Four estimates tested against bounds for Rydberg atoms with blockade on a star with three arms

The bonds ⟨ij⟩ are 1–2, 1–3, 1–4. Each atom is 0 or 1 (excited, at energy δ), and bonded atoms are never both excited. Each allowed flip has amplitude −g. On which side of the lowest eigenvalue E₀ do the usual estimates from three moments of a state φ fall?
  (a) g = 1; δ = −1; φ is built from a configuration of lowest energy
  (b) g = 3 on site 1 and 2 elsewhere; δ = −6 on site 1 and 2 elsewhere; φ is spread over all configurations
  (c) g = 3 on site 1 and 2 elsewhere; δ = −1; φ is built from a configuration of lowest energy

Bounds are rounded outwards (lower ones down, upper ones up), while estimates and Ritz values are rounded to the nearest. Percentages come from the rounded numbers as printed.

(a) No off-diagonal element is positive, so by Perron–Frobenius some ground state is nonnegative and has every symmetry. Up to the site permutations (2 3 4) and (2 3), the amplitudes (with their weights) are ψ₁ on 0000 (1), ψ₂ on 1000 (1), ψ₃ on 0100 (3), ψ₄ on 0110 (3), ψ₅ on 0111 (1). The weight w counts the configurations that share an amplitude. H is symmetric for the squared norm Σ wψ², and ⟨H⟩ = Σ wψ(Hψ)/Σ wψ². On the amplitudes, H acts as
  (Hψ)₁ = −ψ₂ − 3ψ₃
  (Hψ)₂ = −ψ₁ − ψ₂
  (Hψ)₃ = −ψ₁ − ψ₃ − 2ψ₄
  (Hψ)₄ = −2ψ₃ − 2ψ₄ − ψ₅
  (Hψ)₅ = −3ψ₄ − 3ψ₅

φ = (0, 0, 0, 0, 1) has Hφ = (0, 0, 0, −1, −3) and H²φ = (0, 0, 2, 5, 12). Its means of H, H² and H³ are −3, 12, −51, so its energy is η = −3, with variance σ² = 3 and third central moment κ = 3. In the span of φ and Hφ, the Ritz values are η + y ± √(y² + σ²) with y = κ/(2σ²), here −5/2 ± √(1/4 + 3) ≈ −4.303, −0.697, and φ's squared overlap with the lower state is p = [1 + y/√(y² + σ²)]/2 ≈ 0.639.

For any positive ψ, the lowest level is a weighted average of the entry-by-entry ratios Hψ/ψ, as the overlap of ψ with that nonnegative ground state shows. So the least ratio is a lower bound (Barta), while ⟨H⟩ is an upper bound. ψ = (15, 4, 23, 37, 60) gives Hψ = (−73, −19, −112, −180, −291), with ratios of about −4.87, −4.75, −4.87, −4.86, −4.85. The least gives E₀ ≥ −112/23 ≥ −4.8696, and ⟨H⟩ = (−1095 − 76 − 7728 − 19980 − 17460)/(225 + 16 + 1587 + 4107 + 3600) ≤ −4.8598.

Hence −4.8696 ≤ E₀ ≤ −4.8598, a gap of 0.53% of the trial energy's depth below the best unsymmetrized configuration (at −3). Numerically (uncertified) E₀ ≈ −4.85991, so the lower bound has 99% of the slack.

Set against that enclosure, the estimates from φ (with the Ritz values and p unrounded) are
  Weinstein, η − σ: −4.732, above E₀
  Temple, η − σ²/(β − η) with the upper Ritz value for β: −4.303, above E₀
  Davidson, which multiplies the lower Ritz value's gain on η by 2 − p: −4.774, above E₀
  connected moments, η − σ⁴/κ: −6.000, below E₀
Temple's formula has returned the lower Ritz value, an upper bound: it needs a β that is at most the second level. Weinstein's interval η ± σ always holds some level, but here not the lowest.

(b) Now
  (Hψ)₁ = −3ψ₂ − 6ψ₃
  (Hψ)₂ = −3ψ₁ − 6ψ₂
  (Hψ)₃ = −2ψ₁ + 2ψ₃ − 4ψ₄
  (Hψ)₄ = −4ψ₃ + 4ψ₄ − 2ψ₅
  (Hψ)₅ = −6ψ₄ + 6ψ₅

φ = (1, 1, 1, 1, 1) has Hφ = (−9, −9, −4, −2, 0) and H²φ = (51, 81, 18, 8, 12). Its means of H, H² and H³ are −36/9, 222/9, −1452/9, so η = −4, with σ² = 26/3 and κ = 20/3. The Ritz values are −47/13 ± √(25/169 + 26/3) ≈ −6.584, −0.646, and p ≈ 0.565.

ψ = (30, 59, 8, 4, 2) gives Hψ = (−225, −444, −60, −20, −12), with ratios of about −7.5, −7.53, −7.5, −5, −6. The least gives E₀ ≥ −444/59 ≥ −7.5255, and ⟨H⟩ = (−6750 − 26196 − 1440 − 240 − 24)/(900 + 3481 + 192 + 48 + 4) = −1386/185 ≤ −7.4918.

Hence −7.5255 ≤ E₀ ≤ −7.4918, a gap of 2.3% of the trial energy's depth below the best unsymmetrized configuration (at −6). Numerically E₀ ≈ −7.5003, so the lower bound has 75% of the slack.

Set against that enclosure, the estimates from φ (with the Ritz values and p unrounded) are
  Weinstein: −6.944, above E₀
  Temple: −6.584, above E₀
  Davidson: −7.709, below E₀
  connected moments: −15.267, below E₀

(c) Now
  (Hψ)₁ = −3ψ₂ − 6ψ₃
  (Hψ)₂ = −3ψ₁ − ψ₂
  (Hψ)₃ = −2ψ₁ − ψ₃ − 4ψ₄
  (Hψ)₄ = −4ψ₃ − 2ψ₄ − 2ψ₅
  (Hψ)₅ = −6ψ₄ − 3ψ₅

φ = (0, 0, 0, 0, 1) has Hφ = (0, 0, 0, −2, −3) and H²φ = (0, 0, 8, 10, 21). Its means of H, H² and H³ are −3, 21, −123, so η = −3, with σ² = 12 and κ = 12. The Ritz values are −5/2 ± √(1/4 + 12) ≈ −6.000, 1.000, and p ≈ 0.571.

ψ = (29, 13, 31, 38, 48) gives Hψ = (−225, −100, −241, −296, −372), with ratios of about −7.76, −7.69, −7.77, −7.79, −7.75. The least gives E₀ ≥ −148/19 ≥ −7.7895, and ⟨H⟩ = (−6525 − 1300 − 22413 − 33744 − 17856)/(841 + 169 + 2883 + 4332 + 2304) ≤ −7.7726.

Hence −7.7895 ≤ E₀ ≤ −7.7726, a gap of 0.35% of the trial energy's depth below the best unsymmetrized configuration (at −3). Numerically E₀ ≈ −7.7727, so the lower bound has over 99% of the slack.

Set against that enclosure, the estimates from φ (with the Ritz values and p unrounded) are
  Weinstein: −6.464, above E₀
  Temple: −6.000, above E₀
  Davidson: −7.286, above E₀
  connected moments: −15.000, below E₀